Two spinless fermions in a lattice of four wells, in one dimension

Two spinless fermions (ħ = m = 1) move in the continuum between hard walls at x = ±4, in the potential v(x) = 0.5 cos(πx). They have the Rydberg-dressed repulsion w(r) = 1/[1 + r⁶]. E is the lowest level, and E′ the second level.

Bounds, including those on one-particle levels, are rounded outwards (lower ones down, upper ones up). Gaps come from the printed numbers.

The lowest one-particle levels are:
orbital | free wavenumber | energy to first order in v | certified at least
1 | (1/8)π | 0.0771 + 0 | 0.0502
2 | (1/4)π | 0.3084 + 0 | 0.2749
3 | (3/8)π | 0.6940 + 0 | 0.6381
4 | (1/2)π | 1.2337 − 0.2500 | 0.9775
5 | (5/8)π | 1.9277 + 0 | 1.9706
Dropping w gives E ≥ 0.0502 + 0.2749 = 0.3251.

A preliminary trial state gives E ≤ 0.36. Bazley's inequality w ≥ P[P(w + c)⁻¹P]⁻¹P − c holds for any projection P and shift c > 0. If P keeps the orbital products with energy under the cutoff 0.36 + c, all others stay at or above 0.36, and a finite matrix gives the bound. For the orbitals (1,2) alone, ⟨w⟩ ≈ 0.261 − 0.219 ≈ 0.042 would become 1/3.124 − 0.3 ≈ 0.020 at c = 0.3. The cutoff 0.66 keeps one state and gives 0.345. The best trial state's main configurations in the first eight orbitals have these uncertified weights.
orbitals | energy | in that matrix's lowest state | in the best trial state
(1,2) | 0.0502 + 0.2749 = 0.3251 | 1.0000 | 0.9928
(2,3) | 0.2749 + 0.6381 = 0.9130 | left out | 0.0049
(3,4) | 0.6381 + 0.9775 = 1.6156 | left out | 0.0010
(1,4) | 0.0502 + 0.9775 = 1.0277 | left out | 0.0006
(4,5) | 0.9775 + 1.9706 = 2.9481 | left out | 0.0005
(2,5) | 0.2749 + 1.9706 = 2.2455 | left out | 0.0002
all others | – | under 0.0005 | under 0.0005

Rayleigh–Ritz gives upper bounds, and gaps are relative to w's effect, 0.0336.
c | cutoff | states | lower | upper | gap | time
0.3 | 0.66 | 1 | 0.345 | 0.368 | 68% | 70 ms
0.7 | 1.06 | 4 | 0.351 | 0.363 | 36% | 70 ms
3 | 3.36 | 12 | 0.3580 | 0.3596 | 4.8% | 70 ms
10 | 10.36 | 44 | 0.358652 | 0.358703 | 0.15% | 90 ms
30 | 30.36 | 137 | 0.3586675 | 0.3586713 | 0.011% | 0.12 s
So 0.3586675 ≤ E ≤ 0.3586713. The trial state has ⟨w⟩ ≈ 0.0266 and largest natural occupations 0.998, 0.998, 0.002, 0.002.

The same method encloses the other states.
state | bound without w | main orbitals and weight | lower | upper | minus E
second level | 0.6883 | (1,3), 99% | 0.7402025 | 0.7402076 | [0.3815312, 0.3815401]
third level | 0.9130 | (2,3), 97% | 0.9800743 | 0.9800830 | [0.6214030, 0.6214155]

Other repulsions give:
w | E | E′ − E
0.1/[1 + r⁶] | [0.32932, 0.32933] | [0.36546, 0.36548]
0.25/[1 + r⁶] | [0.33511, 0.33512] | [0.36873, 0.36876]
0.5/[1 + r⁶] | [0.34387, 0.34388] | [0.37360, 0.37362]
1.5/[1 + r⁶] | [0.37071, 0.37073] | [0.38761, 0.38765]